Do 6fσ and 6hσ cross in NaLi¹³⁺?

An electron in ℝ³ has H = −½Δ − 11/r_A − 3/r_B in atomic units, with A and B fixed R apart. In ξ = (r_A+r_B)/R and η = (r_B−r_A)/R, the level 6fσ has axial angular momentum m = 0, 2 nodes in ξ and 3 nodes in η, and 6hσ has m = 0, no node in ξ and 5 nodes in η (the names are those of the united atom). Are their energies E(R) ever equal?

Bounds are rounded outwards (lower ones down, upper ones up). The column "apart by at least" and the percentage come from the printed bounds.

6fσ starts from charge 14's 6f as −49/18 − 0.1901R². 3sσ, 4pσ, 5dσ and 6fσ never cross, so at large R they end at −121/18 (n = 3 on A), −121/32 (n = 4 on A), −121/50 (n = 5 on A) and −121/72 (n = 6 on A), 6fσ with parabolic numbers n₁ = 2, n₂ = 3. There it is about −121/72 − 3/R − 27/(11R²).
6hσ starts from charge 14's 6h as −49/18 − 0.04653R². The levels 1sσ, 2pσ, … differ only in η nodes and never cross. At large R the first 5 go to A's n = 1 to 4 and B's n = 1, so 6hσ ends at −121/50 on A, with n = 5 and parabolic numbers n₁ = 0, n₂ = 4. There it is about −121/50 − 3/R − 90/(11R²).
These series put 6fσ lower at small R and 6hσ lower at large R.

With E = −2p²/R², 2r_Ar_B(H−E) is the sum of X = −∂(ξ²−1)∂ + p²(ξ²−1) − 14Rξ on ξ > 1 and Y = −∂(1−η²)∂ + p²(1−η²) − 8Rη on |η| < 1. 6fσ pairs X's third eigenvalue α with Y's fourth β, and 6hσ the lowest with the sixth. As α + β grows with p and vanishes at the level, a level is above a trial energy exactly when its α + β > 0 there. On Laguerre and Legendre series, X and Y are diagonal plus a sum of squares. Dropping the squares beyond a cut gives exact floors under α and β, and zeroing the coefficients beyond it gives ceilings.
At R = 1.5 and p = 1.85, 6fσ has α ≤ −15.7 and β ≤ 15.3, so α + β ≤ −0.4; 6hσ has α ≥ −31 and β ≥ 32, so α + β ≥ 1. So 6fσ < −2(1.85/1.5)² < 6hσ.
At R = 2.5 and p = 3.1, 6fσ has α ≥ −19 and β ≥ 21, so α + β ≥ 2; 6hσ has α ≤ −37.2 and β ≤ 36.5, so α + β ≤ −0.7. So 6hσ < −2(3.1/2.5)² < 6fσ.
Hence they cross between 1.5 and 2.5. At 2.5, cuts at N Laguerre and L Legendre terms give:
N | L | 6hσ | 6fσ | apart by at least | time
4 | 7 | [−3.55, −2.95] | [−2.96, −2.79] | overlap | 6 ms
5 | 9 | [−3.266, −3.193] | [−2.861, −2.857] | 0.332 | 6 ms
5 | 11 | [−3.203, −3.201] | [−2.859, −2.857] | 0.342 | 6 ms

Bisecting [1.5, 2.5], with cuts that enclose each level to 1/30 of their difference before rounding:
R | 6fσ | 6hσ | lower | N, L (each the larger of the two levels')
2 | [−3.014, −3.013] | [−2.972, −2.970] | 6fσ | 6, 10
2.2 | [−2.955, −2.952] | [−3.050, −3.047] | 6hσ | 5, 10
2.1 | [−2.985, −2.983] | [−3.007, −3.006] | 6hσ | 6, 11
2.05 | [−2.999, −2.998] | [−2.988, −2.987] | 6fσ | 6, 11
2.08 | [−2.9899, −2.9897] | [−2.9990, −2.9988] | 6hσ | 6, 11
2.06 | [−2.9958, −2.9957] | [−2.9916, −2.9914] | 6fσ | 6, 11
2.07 | [−2.9928, −2.9927] | [−2.9953, −2.9951] | 6hσ | 6, 12
2.065 | [−2.99428, −2.99425] | [−2.99333, −2.99332] | 6fσ | 6, 12
A crossing lies in [2.065, 2.07], a range of 0.24%. The product RE falls as R grows, by the virial theorem, so the energy there is between 2.07×(−2.9928)/2.065 ≥ −3.001 and 2.065×(−2.9942)/2.07 ≤ −2.986, using long cuts for 6fσ's floor at 2.07 and its ceiling at 2.065.

There, uncertified, 6fσ has kinetic energy 2.38, ⟨ξ⟩ = 1.99 and ⟨η⟩ = −0.39 in its eigenfunctions of X and Y, and 6hσ has 3.76, 2.01 and −0.14, so the slopes differ by 1.38/2.07 ≈ 0.67. Both have m = 0, yet the non-crossing rule fails, because α is a further conserved quantity: about −18.2 for 6fσ and −34.3 for 6hσ.

Since RE falls, on a stretch [x, y] the difference 6fσ − 6hσ is at least (y × 6fσ's floor at y − x × 6hσ's ceiling at x)/y:
on [3.5, 5], (3.5×3.7 − 5×2.4)/5 ≥ 0.190;
on [2.84, 3.5], (2.84×3.4 − 3.5×2.6)/3.5 ≥ 0.158;
on [2.56, 2.84], (2.56×3.23 − 2.84×2.76)/2.84 ≥ 0.151;
on [2.5, 2.56], (2.5×3.2 − 2.56×2.84)/2.56 ≥ 0.285.
That excludes a crossing from 2.5 to 5.